A Delsarte–Yudin test of the axes through an eigenspace embedding of the dual polar graph of O⁺(6, 4) as a ground state of 1/(r² + 2) on ℝP⁸³

N = 170 undirected axes in ℝ⁸⁴ act as classical particles. Two at an angle θ have the distance r = sin θ. The energy E sums 1/(r² + 2) over all 14365 pairs, and E₀ is its minimum. The candidate is the axes through the vertices of the dual polar graph of O⁺(6, 4), which is distance-regular with intersection array {21, 20, 16; 1, 5, 21}, projected on the eigenspace −4 of its adjacency matrix and normalized.

Bounds are rounded outwards (lower ones down, upper ones up). Unlike other decimals, differences from a bound (also as percentages) use its printed value.

A vertex has 21, 84, 64 others at graph distances 1, 2, 3. The eigenvalue equation for the inner products t_i at distance i reads 21t₁ = −4, 1 + 20t₂ = −4t₁, 5t₁ + 16t₃ = −4t₂, so they are −4/21, −1/84, 1/16. Their squares sum to 85/42 over all vertices, which confirms the dimension 170/(85/42) = 84. For axes these inner products are squared.

With t = cos²θ, a pair has f(t) = 1/(3 − t). The zonal polynomials of ℝP⁸³ are P₁ = (84t − 1)/83, P₂ = (7568t² − 516t + 3)/7055, P₃ = (48576t³ − 7920t² + 264t − 1)/40919, P₄ = (4981248t⁴ − 1452864t³ + 115920t² − 2520t + 7)/3641791, P₅ = (77486080t⁵ − 34868736t⁴ + 4981248t³ − 259440t² + 4140t − 9)/47343283, … Decimals are calculated from unrounded values, and then rounded.
t | partners n | f | P₁ | P₂ | P₃ | P₄ | P₅
1/7056 | 84 | 7056/21167 | −1/84 | 1291/3111696 | −2.3528×10⁻⁵ | 1.8247×10⁻⁶ | −1.7782×10⁻⁷
1/256 | 64 | 256/767 | −43/5312 | 53/339968 | −2.1189×10⁻⁶ | −3.1863×10⁻⁷ | 7.3970×10⁻⁸
16/441 | 21 | 441/1307 | 43/1743 | −0.00081632 | 1.1555×10⁻⁵ | 2.0334×10⁻⁶ | −3.7927×10⁻⁷
So E/N = ½ Σ n f = 28.2240813. The candidate's structure factors S_k = 1 + Σ n P_k are S₁ = 0, S₂ = 1.0277, S₃ = 0.99813, S₄ = 1.0002, S₅ = 0.99998, so it's a 1-design. Any configuration's S_k are sums of squares, and for h = Σ c_k P_k,
2E/N = 170c₀ − h(1) + Σ n (f − h) + Σ_(k≥1) c_k S_k.
A bound needs h ≤ f and c₁, c₂, … ≥ 0.

Interpolating f at its own 1/7056, 1/7056, 1/256, 1/256, 16/441, 16/441 gives Newton coefficients 7056/21167, 0.11112161, 0.0370888294, 0.0123790617, 0.00417686779, 0.00140933336, and h = 0.334671765 + 0.1123553 P₁ + 0.0365010264 P₂ + 0.0114899966 P₃ + 0.00347164766 P₄ + 0.000861089733 P₅. It proves E₀/N ≥ 28.19742, and misses the candidate by (c₂S₂ + c₃S₃ + c₄S₄ + c₅S₅)/2 ≈ 0.0267.

With S₁ = 0 the 169 partners have the mean t = 43/7098, so Jensen's inequality suggests a tangent nearby. At t = 1/165, f = 165/494 and f′ = 27225/244036, so the tangent is h = 0.334660079 + 0.110233297 P₁. The slack f − h = (27225/244036)(t − 1/165)²/(3 − t) is nonnegative on [0, 1). Hence E₀/N ≥ (170c₀ − h(1))/2 ≈ (170 × 0.334660079 − 54285/122018)/2, and
28.223660 ≤ E₀/N ≤ 28.224082.

These bounds differ by 0.000422, which is 0.76% of the 0.0557 saved over random positions. Of the slack, 13.0% comes from t = 1/7056, 1.3% from t = 1/256 and 85.7% from t = 16/441.